Temple's inequality by Wick ordering in two dimensions

(a) A particle in two dimensions has H = −∇² + V with V = x⁴/2 − x³y/5 + y⁴/4 − xy²/4 + 4y² (ħ²/2m = 1). E₀ is its lowest energy. Enclose E₀ from the mean and variance of H in a Gaussian.
(b) As in (a), with V = x⁴/2 − x³y/5 + y⁴/4 − xy²/4 + x² + 4y².
(c) As in (a), with V = x⁴/2 − x³y/5 + y⁴/4 − xy²/4 + 4x² + 4y².

Bounds are rounded outwards (lower ones down, upper ones up), and energy variances are rounded up. Gaps and percentages come from the rounded numbers as printed.

(a) The ground state is unchanged by every reversal of coordinates that keeps V; let E₁ be the next such level. With V₀ = x² + 4y²,
  V − V₀ = (1/2)(x² − xy/5 − y²/4 − 1)² + (7/32)(−4xy/35 + y² − 8/7)² + (159/700)(xy − 175y/318 − 30/53)² + (461/2544)(y − 180/461)² − 817/922
V₀'s first such excited state is the one that grows as x times its Gaussian, at 1 + 2 + 2 = 5, so E₁ ≥ 5 − 817/922 > 41/10 = ρ. If E₁ ≥ ρ, then (H − E₀)(H − ρ) ≥ 0, so a state of mean energy η < ρ and variance σ² gives Temple's bounds η − σ²/(ρ − η) ≤ E₀ ≤ η.

If a Gaussian φ² gives x the variance α, the Wick powers :x²: = x² − α, :x³: = x³ − 3αx and :x⁴: = x⁴ − 6αx² + 3α² are orthogonal, with ⟨(:xⁿ:)²⟩ = n!αⁿ. Mixed powers are their products. In them, the constant term of Hφ/φ is η and the rest gives σ².

Take φ = e^(−x²/2 − y²), with variances (1/2, 1/4). Then
  Hφ/φ = x⁴/2 − x³y/5 + y⁴/4 − xy²/4 − x² + 3
    = (1/2):x⁴: − (1/5):x³y: + (1/4):y⁴: − (1/4):xy²: + (1/2):x²: − (3/10):xy: + (3/8):y²: − (1/16):x: + 187/64
  σ² = (1/2)²(3/2) + (1/5)²(3/16) + (1/4)²(3/32) + (1/4)²(1/16) + (1/2)²(1/2) + (3/10)²(1/8) + (3/8)²(1/8) + (1/16)²(1/2) ≤ 0.549
with 68% of that from :x⁴:. So η = 187/64 and E₀ ≥ 187/64 − 0.549/(41/10 − 187/64) > 2.455.

Take φ = e^(−3x²/5 − y²), with variances (5/12, 1/4). Then
  Hφ/φ = x⁴/2 − x³y/5 + y⁴/4 − xy²/4 − 36x²/25 + 16/5
    = (1/2):x⁴: − (1/5):x³y: + (1/4):y⁴: − (1/4):xy²: − (19/100):x²: − (1/4):xy: + (3/8):y²: − (1/16):x: + 2791/960
  σ² = (1/2)²(625/864) + (1/5)²(125/1152) + (1/4)²(3/32) + (1/4)²(5/96) + (19/100)²(25/72) + (1/4)²(5/48) + (3/8)²(1/8) + (1/16)²(5/12) ≤ 0.233
with 78% of that from :x⁴:. So η = 2791/960 and E₀ ≥ 2791/960 − 0.233/(41/10 − 2791/960) > 2.711.

So 2.711 ≤ E₀ ≤ 2.908, a gap of 6.8% of the zero-point energy. Numerically (uncertified) E₀ ≈ 2.8838. On the same scale the lower bounds 2.455 and 2.711 miss it by 15% and 6.0%, and the upper bounds 2.922 and 2.908 by 1.3% and 0.84%.

(b) With V₀ = 16x²/9 + 4y²,
  V − V₀ = (1/2)(x² − xy/5 − y²/5 − 44/45)² + (23/100)(−2xy/23 + y² − 25x/46 − 88/207)² + (41/230)(xy − 5x/82 − 220/369)² + (431/3280)(x − 1760/3879)² − 21296/34911
V₀'s first such excited state is the one that grows as x times its Gaussian, at 4/3 + 2 + 8/3 = 6, so E₁ ≥ 6 − 21296/34911 > 53/10 = ρ.

Take φ = e^(−3x²/4 − y²), with variances (1/3, 1/4). Then
  Hφ/φ = x⁴/2 − x³y/5 + y⁴/4 − xy²/4 − 5x²/4 + 7/2
    = (1/2):x⁴: − (1/5):x³y: + (1/4):y⁴: − (1/4):xy²: − (1/4):x²: − (1/5):xy: + (3/8):y²: − (1/16):x: + 211/64
  σ² = (1/2)²(8/27) + (1/5)²(1/18) + (1/4)²(3/32) + (1/4)²(1/24) + (1/4)²(2/9) + (1/5)²(1/12) + (3/8)²(1/8) + (1/16)²(1/3) ≤ 0.121
with 61% of that from :x⁴:. So η = 211/64 and E₀ ≥ 211/64 − 0.121/(53/10 − 211/64) > 3.236.

So 3.236 ≤ E₀ ≤ 3.297, a gap of 1.9% of the zero-point energy. Numerically (uncertified) E₀ ≈ 3.2851. On the same scale the lower bound misses it by 1.5%, and the upper by 0.36%.

(c) With V₀ = 4x² + 4y²,
  V − V₀ = (1/2)(x² − xy/5 − y²/4 − 1/4)² + (7/32)(−4xy/35 + y² − 4x/7 − 1/7)² + (159/700)(xy − 10x/159 − 20/159)² + (113/636)(x − 25/226)² − 75/1808
V₀'s first such excited state is the one that grows as x times its Gaussian, at 2 + 2 + 4 = 8, so E₁ ≥ 8 − 75/1808 > 79/10 = ρ.

Take φ = e^(−x² − y²), with variances (1/4, 1/4). Then
  Hφ/φ = x⁴/2 − x³y/5 + y⁴/4 − xy²/4 + 4
    = (1/2):x⁴: − (1/5):x³y: + (1/4):y⁴: − (1/4):xy²: + (3/4):x²: − (3/20):xy: + (3/8):y²: − (1/16):x: + 265/64
  σ² = (1/2)²(3/32) + (1/5)²(3/128) + (1/4)²(3/32) + (1/4)²(1/32) + (3/4)²(1/8) + (3/20)²(1/16) + (3/8)²(1/8) + (1/16)²(1/4) ≤ 0.123
with 57% of that from :x²:. So η = 265/64 and E₀ ≥ 265/64 − 0.123/(79/10 − 265/64) > 4.107.

So 4.107 ≤ E₀ ≤ 4.141, a gap of 0.82% of the zero-point energy. Numerically (uncertified) E₀ ≈ 4.1295. On the same scale the lower bound misses it by 0.54%, and the upper by 0.28%.